Ground state of 30 particles with the inverse-cube repulsion 1/r³ in an annulus

30 identical classical particles are confined to the flat annulus 0.5 ≤ ρ ≤ 1. Each of the 435 pairs adds v = 1/r³, with r the straight-line distance. Enclose the lowest energy E₀ over all configurations.

Bounds are rounded outwards (lower ones down, upper ones up). Gaps come from the printed bounds, and shares of the gap are rounded so that they add up.

The tangent in r² at r = 1.44 gives v ≥ 0.83724 − 0.24226r² (rounded outwards). All points lie in a ball of squared radius 1, so Σ_pairs r² ≤ 900, and E₀ ≥ 146. A regular 30-gon at ρ = 1 has the distances 0.209, 0.416, 0.618, 0.813, 1, 1.176, 1.338, 1.486, 1.618, 1.732, 1.827, 1.902, 1.956, 1.989, 2. Unrounded, they give v = 109.45, 13.908, 4.2361, 1.8577, 1.0000, 0.61554, 0.41723, 0.30457, 0.23607, 0.19245, 0.16395, 0.14531, 0.13357, 0.12708, 0.12500, so E₀ ≤ 3986.

The best of 600 numerical descents (6 mirror lines), with its particles grouped by ρ, and with distances and energies from the unrounded positions:
particles | ρ | azimuths φ (°) | nearest r | Σv within
6 | 0.5 | 0 60 120 180 240 300 | 0.345 | 60.24
6 | 0.671 | 30 90 150 210 270 330 | 0.345 | 24.94
18 | 1 | 0 20 40 60 80 100 120 140 160 180 200 220 240 260 280 300 320 340 | 0.34 | 529.33
Pairs between rows add 320.76 (1 with 2), 204.60 (1 with 3), 391.78 (2 with 3). The total, verified and rounded up, gives E₀ ≤ 1531.7.

Let K(x, x′) = Σ_m K_m(ρ, ρ′) cos m(φ − φ′). If each K_m is a positive semidefinite form in a few functions of ρ, then Σ_ij K, with i = j included, is a sum of squares. Subtracting it and sharing the one-body terms among the pairs gives E₀ ≥ 435 min [v − 2K(x, x′) + W(x) + W(x′)] with W = −K(x, x)/29. With functions adapted to the trial configuration above, a semidefinite program picks K at sampled positions, and the minimum is then bounded rigorously on small cells that cover all positions. Its dual, the relaxed optimum, is a pair distribution that no configuration need have. The table gives its (uncertified) particle count and mean ρ in zones cut midway between the rows above. Gaps are relative to 30a|v′(a)| = 2290, with a = 0.340 the median nearest distance.
functions for m = 0, 1, … | relaxed optimum | lower bound | gap | seconds
3 2 2 1 1 1 | 4.92 at 0.5, 0.09 at 0.71, 24.99 at 1 | 771 | 33% | 5.4
4 3 2 2 2 2 1 1 1 1 | 8.53 at 0.51, 0.35 at 0.67, 21.12 at 0.99 | 1177 | 15% | 7.1
5 4 4 3 3 3 3 3 2 2 1 1 1 1 | 7.59 at 0.53, 2.87 at 0.66, 19.54 at 1 | 1456.5 | 3.3% | 10
6 5 5 5 5 5 5 4 4 4 4 3 3 3 2 2 1 1 1 1 1 | 5.75 at 0.5, 5.67 at 0.66, 18.58 at 1 | 1522.7 | 0.39% | 14
8 7 7 7 7 7 6 6 6 6 6 5 5 5 5 4 4 4 3 3 3 2 2 2 1 1 1 1 1 | 5.71 at 0.5, 5.61 at 0.65, 18.68 at 1 | 1524.6 | 0.31% | 20

A harmonic costs nothing on a thin ring where its own sum vanishes. On the trial's largest row, the unrounded angles give Σ_ij cos m(φ − φ′) = 0, 0, 0, 0, 0, 0.21, 0, 0, 0, 0, 0, 0.79, 0, 0 for m = 1 to 14. Of the best kernel's gap of 7.1 (with shares from unrounded values), 27% is the trial's Σ_ij K, led by m = 0 (14%), m = 6 (8%) and m = 12 (3%). Passing from sampled positions to whole cells loses 37%, and the rest is pairs above the minimum.

The number n of particles with ρ < 0.828125 is 12 in the trial and 11.32 in the best kernel's relaxed optimum. Once n is fixed, pairs with two, one or no particles there can have separate minima. For n = 12 a new kernel gives 66 × 3.7676 + 216 × 3.6961 + 153 × 3.1479 ≥ 1528.6. One more kernel is made for n = 0 to 11 together and one for n = 13 to 30 together (68 s in all), and each n takes the best bound from any kernel, the earlier ones included:
n | E, at least
0 to 9 | 1541.7
10 | 1534.4
11 | 1526.5
12 | 1528.6
13 | 1549.0
14 | 1575.0
15 to 30 | 1600.7
Bounds above 1531.7 rule out all but n = 11 and 12 for a ground state. In all, 1526.5 ≤ E₀ ≤ 1531.7, a gap of 0.23% against the tangent's 61%.